Handy–Bessis bounds for the well x⁴ + 0.25x³ + 0.1x²

A particle on the whole line has H = p² + V, with V = x⁴ + 0.25x³ + 0.1x² and ħ = 2m = 1. Bound the lowest level, E₀.

Bounds, including derived ones, are rounded outwards (lower ones down, upper ones up). Widths come from the printed numbers.

The lowest state has no node, so μₜ = ∫xᵗψ dx are the moments of a positive measure. For a test function h, (H − E)h = R with
  R = −h″ + (x⁴ + 0.25x³ + 0.1x² − E)h.
At E = E₀, ∫Rψ dx = 0. Taking h = xᵗ gives
  μₜ₊₄ + 0.25μₜ₊₃ + 0.1μₜ₊₂ − Eμₜ − t(t − 1)μₜ₋₂ = 0
With μ₀ = 1, in terms of E, μ₁, μ₂ and μ₃,
  μ₄ = E − 0.1μ₂ − 0.25μ₃
  μ₅ = (−20E + 80Eμ₁ + 2μ₂ − 3μ₃)/80
  μ₆ = (3200 − 60E − 400Eμ₁ + 6μ₂ + 1600Eμ₂ + 55μ₃)/1600
  μ₇ = (−3200 + 220E + 38400μ₁ − 240Eμ₁ − 22μ₂ − 1600Eμ₂ − 31μ₃ + 6400Eμ₃)/6400

Their Hankel matrix must be positive. For instance,
  μ₂μ₄ − μ₃² = Eμ₂ − 0.1μ₂² − 0.25μ₂μ₃ − μ₃² ≥ 0
Where that fails, some h has R > 0, which the integral above forbids at E₀. At E = 0.9,
  h = x⁴ + 0.2x³ − 7x² − 0.7x + 15
  h″ = 12x² + 1.2x − 14
  R = x⁸ + 0.45x⁷ − 6.85x⁶ − 2.43x⁵ + 13.225x⁴ + 3.5x³ − 4.2x² − 0.57x + 0.5
R is positive, with minimum 0.093 at x ≈ −0.510. As h > 0 too, the local energy E + R/h exceeds E, and E₀ > 0.9 (Barta).
At E = 1.24,
  h = x⁶ − 14x⁴ − x³ + 68x² + 5x − 110
  h″ = 30x⁴ − 168x² − 6x + 136
  R = x¹⁰ + 0.25x⁹ − 13.9x⁸ − 4.5x⁷ + 65.11x⁶ + 21.9x⁵ − 114.59x⁴ − 25.76x³ + 72.68x² − 0.2x + 0.4
R is positive, with minimum 0.40 at x ≈ 0.00138. Here h changes sign at x ≈ −2.00 and 1.78. Kept only where h < 0, so that hR < 0, the test function is a trial state of energy below E, so E₀ < 1.24.
The table has the best bounds found as more moments are used, each with an exactly checked h. Diagonalization guides the search for E. The interval's width is relative to the first excitation energy, E₁ − E₀ ≈ 2.78.

moments up to | matrix size | E₀ | width | seconds
x⁴ | 3 | ≥ −0.1 | — | 0.01
x⁶ | 4 | ≥ −0.1 | — | 0.01
x⁸ | 5 | ≥ 0.93 | — | 0.02
x¹⁰ | 6 | [0.93, 1.20] | 0.097 | 0.02
x¹² | 7 | [0.96, 1.18] | 0.079 | 0.04
x¹⁴ | 8 | [1.056, 1.18] | 0.045 | 0.03
x¹⁶ | 9 | [1.056, 1.095] | 0.014 | 0.03
x²⁰ | 11 | [1.0870, 1.0897] | 9.7×10⁻⁴ | 0.07
x²⁴ | 13 | [1.08806, 1.0888] | 2.7×10⁻⁴ | 0.1
x²⁸ | 15 | [1.088197, 1.088228] | 1.1×10⁻⁵ | 0.1
x³² | 17 | [1.088202, 1.0882127] | 3.8×10⁻⁶ | 0.2
x⁴⁰ | 21 | [1.08821002, 1.08821016] | 5.0×10⁻⁸ | 0.3

Any positive factor may multiply both the measure and the test function, which changes the recursion. With moments up to x¹⁰, and factors scaled to the diagonalized state's size:

factor | E₀ | width
exp(−0.3x²) | [1.02, 1.29] | 0.097
exp(−0.7x²) | [1.058, 1.111] | 0.019
exp(−2x²) | [−10.8, 1.44] | 4.4

With the factor exp(−0.7x²),
  R = −h″ + 2.8xh′ + (x⁴ + 0.25x³ − 1.86x² + 1.4 − E)h
  μₜ₊₄ + 0.25μₜ₊₃ − 1.86μₜ₊₂ + [1.4(2t + 1) − E]μₜ − t(t − 1)μₜ₋₂ = 0
At E = 1.05,
  h = x⁶ + x⁵ − 12x⁴ − 5x³ + 24x² − 9x + 138
  h′ = 6x⁵ + 5x⁴ − 48x³ − 15x² + 48x − 9
  h″ = 30x⁴ + 20x³ − 144x² − 30x + 48
  R = x¹⁰ + 1.25x⁹ − 13.61x⁸ − 9.86x⁷ + 62.22x⁶ + 20.65x⁵ − 77.49x⁴ − 12.51x³ + 30.12x² + 1.65x + 0.3
R is positive, with minimum 0.28 at x ≈ −0.0270. Also h > 0, so E₀ > 1.05.
At E = 1.14,
  h = x⁴ + 0.3x³ − 1.5x² + 0.7x − 11
  h′ = 4x³ + 0.9x² − 3x + 0.7
  h″ = 12x² + 1.8x − 3
  R = x⁸ + 0.55x⁷ − 3.285x⁶ − 0.233x⁵ + 3.425x⁴ − 1.454x³ − 0.33x² + 0.342x + 0.14
R is positive, with minimum 0.069 at x ≈ −0.259. Here h changes sign at x ≈ −2.19 and 1.90, so E₀ < 1.14.

moments up to | E₀ with this factor | width | seconds
x⁴ | ≥ 0.2 | — | 0.009
x⁶ | [0.85, 1.8] | 0.34 | 0.01
x⁸ | [0.85, 1.125] | 0.099 | 0.02
x¹⁰ | [1.058, 1.111] | 0.019 | 0.02
x¹² | [1.082, 1.109] | 0.0097 | 0.03
x¹⁴ | [1.0834, 1.0890] | 0.0020 | 0.03
x¹⁶ | [1.0874, 1.08863] | 4.4×10⁻⁴ | 0.04
x²⁰ | [1.08813, 1.088226] | 3.5×10⁻⁵ | 0.05
x²⁴ | [1.0882084, 1.088218] | 3.5×10⁻⁶ | 0.07
x²⁸ | [1.08820979, 1.08821021] | 1.5×10⁻⁷ | 0.1

Together, these bounds put E₀ in [1.08821002, 1.08821016].

Perturbation theory about the oscillator 1.96x², whose lowest state is exp(−0.7x²), multiplies that state by 1 + h₁ + h₂ + …, with
  h₁ = (−375x + 828x² − 175x³ − 525x⁴)/5880
  h₂ = (17820000x + 48106485x² + 2520000x³ + 28848477x⁴ + 11730600x⁵ − 8785700x⁶ + 5145000x⁷ + 7717500x⁸)/1936166400
Its partial sums, of the terms as rounded, compare with the best bounds on E₀ as follows.

order | energy term | sum | (sum − nearer bound)/(E₁ − E₀)
0 and 1 | 274/245 ≈ 1.1184 | 1.1184 | 0.011
2 | ≈ −0.0497 | 1.0687 | −0.0070
3 | ≈ 0.0539 | 1.1226 | 0.012
4 | ≈ −0.1105 | 1.0121 | −0.027
5 | ≈ 0.2862 | 1.2983 | 0.076
6 | ≈ −0.9026 | 0.3957 | −0.25

Let E* be the lowest level for V = x⁴ + 0.25x³ + 0.05x². With test functions exp(−0.7x²) h,
  R = −h″ + 2.8xh′ + (x⁴ + 0.25x³ − 1.91x² + 1.4 − E)h
  μₜ₊₄ + 0.25μₜ₊₃ − 1.91μₜ₊₂ + [1.4(2t + 1) − E]μₜ − t(t − 1)μₜ₋₂ = 0
  μ₄ = −1.4 + E + 1.91μ₂ − 0.25μ₃
  μ₅ = (140 − 100E − 1680μ₁ + 400Eμ₁ − 191μ₂ + 789μ₃)/400
  μ₆ = (−30460 + 78900E + 42000μ₁ − 10000Eμ₁ − 129301μ₂ + 40000Eμ₂ − 38825μ₃)/40000
At E = 1.03,
  h = x⁶ + x⁵ − 12x⁴ − 5x³ + 25x² − 9x + 136
  h′ = 6x⁵ + 5x⁴ − 48x³ − 15x² + 50x − 9
  h″ = 30x⁴ + 20x³ − 144x² − 30x + 50
  R = x¹⁰ + 1.25x⁹ − 13.66x⁸ − 9.91x⁷ + 63.84x⁶ + 21.17x⁵ − 82.84x⁴ − 12.66x³ + 33.49x² + 1.47x + 0.32
R is positive, with minimum 0.30 at x ≈ −0.0217. Also h > 0, so E* > 1.03.
At E = 1.12,
  h = x⁴ + 0.3x³ − 1.6x² + 0.7x − 11
  h′ = 4x³ + 0.9x² − 3.2x + 0.7
  h″ = 12x² + 1.8x − 3.2
  R = x⁸ + 0.55x⁷ − 3.435x⁶ − 0.273x⁵ + 3.711x⁴ − 1.483x³ − 0.398x² + 0.356x + 0.12
R is positive, with minimum 0.043 at x ≈ −0.265. Here h changes sign at x ≈ −2.20 and 1.91, so E* < 1.12.
Moments up to x²⁸ put E* in [1.07010089, 1.07010134], and E* − E₀ in [−0.01810927, −0.01810868].